Building Bazley's bound for ¹A₁′, ³E′ and ¹E′ in two electrons on charges 3/2, 1/2, 1/2 and 1/2 (centred triangle, R = 2.5 bohr)

Two electrons move in the continuum around fixed point charges: X(2), X(3) and X(4) form an equilateral triangle, at a distance R from X(1) at its centre, where R = 2.5. In atomic units Ĥ = h₁ + h₂ + 1/r₁₂, with h = −∇²/2 − (3/2)/r_X(1) − (1/2)/r_X(2) − (1/2)/r_X(3) − (1/2)/r_X(4). Energies omit the Coulomb energy among the centres, 3·(3/4)/2.5 + 3·(1/4)/4.33 ≈ 1.073. The point group is D3h, with X(1) at (0, 0, 0), X(2) at (2.50, 0, 0), X(3) at (−1.25, 2.17, 0) and X(4) at (−1.25, −2.17, 0). In each of the sectors ¹A₁′ (totally symmetric), ³E′ (transforming like x) and ¹E′, the levels are E₀ ≤ E₁ ≤ …, with each multiplet counted once. Which configurations carry the lower bound on E₀?

Bounds are rounded outwards (lower ones down, upper ones up). Gaps and percentages come from the printed numbers.

The states of h below −0.214 are counted by the eigenvalues above 1 of its Birman–Schwinger kernel. Expanding that in 1540 Sturmians, with a bound on the rest, shows that eigenvalue number 31 is at most 0.945, so there are only 30: 7×a₁′ + 6×e′ + 4×a₂″ + 3×e″ + a₂′. Gaussian orbitals |i⟩ approximate those, and 3×e′ + 3×a₁′ + 2×a₂″ + e″ more, marked °, allow for correlation. Bounds on their residuals prove h ≥ Σ eᵢ|i⟩⟨i| − 0.214(1 − P), where P projects on all 43. These are the main ones used below, with their radius about the centre of charge, their mean inverse distance from each kind of centre (which shows where they sit) and their e:

orbital | √⟨r²⟩ | ⟨1/r_X(1)⟩ | ⟨1/r_X(2)⟩ | e
1a₁′ | 1.15 | 1.50 | 0.40 | −1.7257
1e′ | 2.67 | 0.47 | 0.43 | −0.8537
2a₁′ | 3.17 | 0.54 | 0.38 | −0.7644
2e′ | 3.9 | 0.32 | 0.32 | −0.5049
3a₁′ | 4.2 | 0.29 | 0.27 | −0.4551
3e′ | 5.5 | 0.26 | 0.23 | −0.4125
4a₁′ | 6.2 | 0.26 | 0.20 | −0.3806
4e′ | 7.3 | 0.18 | 0.18 | −0.2818
6e′ | 9.4 | 0.16 | 0.14 | −0.2441
7a₁′ | 10 | 0.16 | 0.13 | −0.2288
8e′° | 5.0 | 0.58 | 0.34 | −0.0505
10a₁′° | 3.8 | 1.54 | 0.36 | 0.0405
9e′° | 3.0 | 0.52 | 0.56 | 0.0451

Without repulsion a configuration has its bare energy, the sum of its e. A state with an electron outside P is only known to lie above −1.7257 − 0.214 = −1.9397, a ceiling on every bound from these orbitals. Bazley's projection restores part of the repulsion: by Cauchy–Schwarz, 1/r₁₂ is at least the operator that is (Q r₁₂ Q)⁻¹ on a set Q of configurations and 0 elsewhere, so that replacement lowers every level. A bound is set either by an eigenvalue of the matrix inside Q or by something left outside. Q starts from the lowest configuration. Each later step adds the lowest one outside if that holds the bound down, and otherwise the one that gains most at that step. The first few give a certificate: with their bare energies D on a diagonal and a rounded matrix M ≥ Q r₁₂ Q, completing squares in D + M⁻¹ − x leaves as many negative ones as there are eigenvalues below x. That is done with the exact M⁻¹ and shown rounded, without terms under 0.0005, and rounding M and x can leave it a little below the table's row for the same configurations. The conclusions use each table's last row, and not these short certificates.

¹A₁′ has 10·11/2 (a₁′⊗a₁′) + 9·10/2 (e′⊗e′) + 6·7/2 (a₂″⊗a₂″) + 4·5/2 (e″⊗e″) + 1·2/2 (a₂′⊗a₂′) = 132 configurations. From above, 128 correlated Gaussians give −2.6578, which leaves 0.7936 to recover from bare (1a₁′)².

added to Q | its bare energy | bound set by | E₀ ≥ | recovered
(1a₁′)² | −1.7257 − 1.7257 = −3.4514 | Q's matrix | −2.7635 | 86.7%
1a₁′ 2a₁′ | −1.7257 − 0.7644 = −2.4901 | Q's matrix | −2.7459 | 88.9%
1a₁′ 10a₁′° | −1.7257 + 0.0405 = −1.6852 | Q's matrix | −2.7376 | 89.9%
1a₁′ 4a₁′ | −1.7257 − 0.3806 = −2.1063 | Q's matrix | −2.7322 | 90.6%
1a₁′ 7a₁′ | −1.7257 − 0.2288 = −1.9545 | Q's matrix | −2.7276 | 91.2%
(1e′)² | −0.8537 − 0.8537 = −1.7074 | Q's matrix | −2.7250 | 91.5%
1e′ 8e′° | −0.8537 − 0.0505 = −0.9042 | Q's matrix | −2.7233 | 91.7%
all 132 |  | Q's matrix | −2.6926 | 95.6%

For the first three, with x = −2.739:

rows of M | rows of M⁻¹, to four decimals | diagonal of D + M⁻¹ − x
1.455  −0.504  −0.219 | 0.7460  0.1343  0.0811 | 0.0336
−0.504  3.086  −0.474 | 0.1343  0.3569  0.0710 | 0.6058
−0.219  −0.474  2.798 | 0.0811  0.0710  0.3758 | 1.4296

The quadratic form is about 1.430(v₃ + 0.057v₁ + 0.050v₂)² + 0.602(v₂ + 0.216v₁)² + 0.0008v₁². Outside Q nothing is below 1a₁′ 3a₁′ at −2.1808, so E₀ ≥ −2.739, against the table's −2.7376.

³E′ has 10·9 (a₁′⊗e′) + 9·8/2 (e′⊗e′) + 9·1 (e′⊗a₂′) + 6·4 (a₂″⊗e″) + 4·3/2 (e″⊗e″) = 165 configurations. From above, 128 correlated Gaussians give −2.2022, which leaves 0.3772 to recover from bare 1a₁′ 1e′.

added to Q | its bare energy | bound set by | E₀ ≥ | recovered
1a₁′ 1e′ | −1.7257 − 0.8537 = −2.5794 | 1a₁′ 2e′ | −2.2306 | 92.5%
1a₁′ 2e′ | −1.7257 − 0.5049 = −2.2306 | Q's matrix | −2.2274 | 93.3%
1e′ 2a₁′ | −0.8537 − 0.7644 = −1.6181 | Q's matrix | −2.2228 | 94.5%
1a₁′ 3e′ | −1.7257 − 0.4125 = −2.1382 | Q's matrix | −2.2196 | 95.4%
1a₁′ 8e′° | −1.7257 − 0.0505 = −1.7762 | Q's matrix | −2.2181 | 95.8%
1a₁′ 6e′ | −1.7257 − 0.2441 = −1.9698 | Q's matrix | −2.2165 | 96.2%
1e′ 2e′ | −0.8537 − 0.5049 = −1.3586 | Q's matrix | −2.2155 | 96.5%
all 165 |  | Q's matrix | −2.2054 | 99.2%

For the first three, with x = −2.225:

rows of M | rows of M⁻¹, to four decimals | diagonal of D + M⁻¹ − x
2.85  −0.10  −0.47 | 0.3575  0.0095  0.0379 | 0.0031
−0.10  3.80  −0.01 | 0.0095  0.2634  0.0016 | 0.2578
−0.47  −0.01  4.43 | 0.0379  0.0016  0.2298 | 0.8367

The quadratic form is about 0.837(v₃ + 0.045v₁ + 0.002v₂)² + 0.258(v₂ + 0.037v₁)² + 0.0010v₁². Outside Q nothing is below 1a₁′ 3e′ at −2.1382, so E₀ ≥ −2.225, against the table's −2.2228.

¹E′ has 10·9 (a₁′⊗e′) + 9·10/2 (e′⊗e′) + 9·1 (e′⊗a₂′) + 6·4 (a₂″⊗e″) + 4·5/2 (e″⊗e″) = 178 configurations. From above, 128 correlated Gaussians give −2.1612, which leaves 0.4182 to recover from bare 1a₁′ 1e′.

added to Q | its bare energy | bound set by | E₀ ≥ | recovered
1a₁′ 1e′ | −1.7257 − 0.8537 = −2.5794 | 1a₁′ 2e′ | −2.2306 | 83.4%
1a₁′ 2e′ | −1.7257 − 0.5049 = −2.2306 | Q's matrix | −2.1896 | 93.2%
1a₁′ 3e′ | −1.7257 − 0.4125 = −2.1382 | Q's matrix | −2.1860 | 94.1%
1a₁′ 8e′° | −1.7257 − 0.0505 = −1.7762 | Q's matrix | −2.1822 | 95.0%
1a₁′ 6e′ | −1.7257 − 0.2441 = −1.9698 | Q's matrix | −2.1795 | 95.6%
1e′ 2e′ | −0.8537 − 0.5049 = −1.3586 | Q's matrix | −2.1779 | 96.0%
1a₁′ 9e′° | −1.7257 + 0.0451 = −1.6806 | Q's matrix | −2.1765 | 96.3%
all 178 |  | Q's matrix | −2.1676 | 98.5%

For the first three, with x = −2.188:

rows of M | rows of M⁻¹, to four decimals | diagonal of D + M⁻¹ − x
2.57  −0.15  −0.78 | 0.4089  0.0183  0.0616 | 0.0175
−0.15  3.78  −0.13 | 0.0183  0.2656  0.0094 | 0.2230
−0.78  −0.13  5.22 | 0.0616  0.0094  0.2010 | 0.2508

The quadratic form is about 0.251(v₃ + 0.245v₁ + 0.037v₂)² + 0.223(v₂ + 0.072v₁)² + 0.0012v₁². Outside Q nothing is below 1a₁′ 4e′ at −2.0075, so E₀ ≥ −2.188, against the table's −2.1860.

Taking out of the full Q every configuration with an orbital of one symmetry lowers the bounds by:

orbitals | ¹A₁′ | ³E′ | ¹E′
a₁′ | 0.7588 (to bare (1a₁′)²) | 0.3740 (to bare 1a₁′ 1e′) | 0.4118 (to bare 1a₁′ 1e′)
e′ | 0.0190 | 0.3740 (to bare 1a₁′ 1e′) | 0.4118 (to bare 1a₁′ 1e′)
a₂″ | 0.0093 | 0.0016 | 0.0024
e″ | 0.0005 | 0.0016 | 0.0024
a₂′ | under 0.0001 | under 0.0001 | under 0.0001

The full bounds took 120 s. In the vector that attains each (uncertified), the slack comes from the projected repulsion and from replacing h by e. Those two parts reach from the unrounded bound up to that vector's own true energy, and so need not add up to the gap to the Gaussians' upper bound. That gap is also given relative to the ionization energy (the ion's ground energy, from a separate trial function, less this level's upper bound: −1.725 + 2.657 = 0.932 for ¹A₁′, −1.725 + 2.202 = 0.477 for ³E′, −1.725 + 2.161 = 0.436 for ¹E′).

sector | leading weights | true − projected repulsion | ⟨h₁ + h₂⟩ − bare | gap
¹A₁′ | (1a₁′)² 0.916, 1a₁′ 2a₁′ 0.068, 1a₁′ 10a₁′° 0.0036 | 0.7051 − 0.6657 = 0.0394 | 0.0048 | 0.0348 (3.7%)
³E′ | 1a₁′ 1e′ 0.943, 1a₁′ 3e′ 0.044, 1e′ 2a₁′ 0.0032 | 0.3467 − 0.3439 = 0.0028 | 0.0017 | 0.0032 (0.67%)
¹E′ | 1a₁′ 1e′ 0.884, 1a₁′ 3e′ 0.094, 1a₁′ 2e′ 0.0057 | 0.3606 − 0.3549 = 0.0057 | 0.0031 | 0.0064 (1.5%)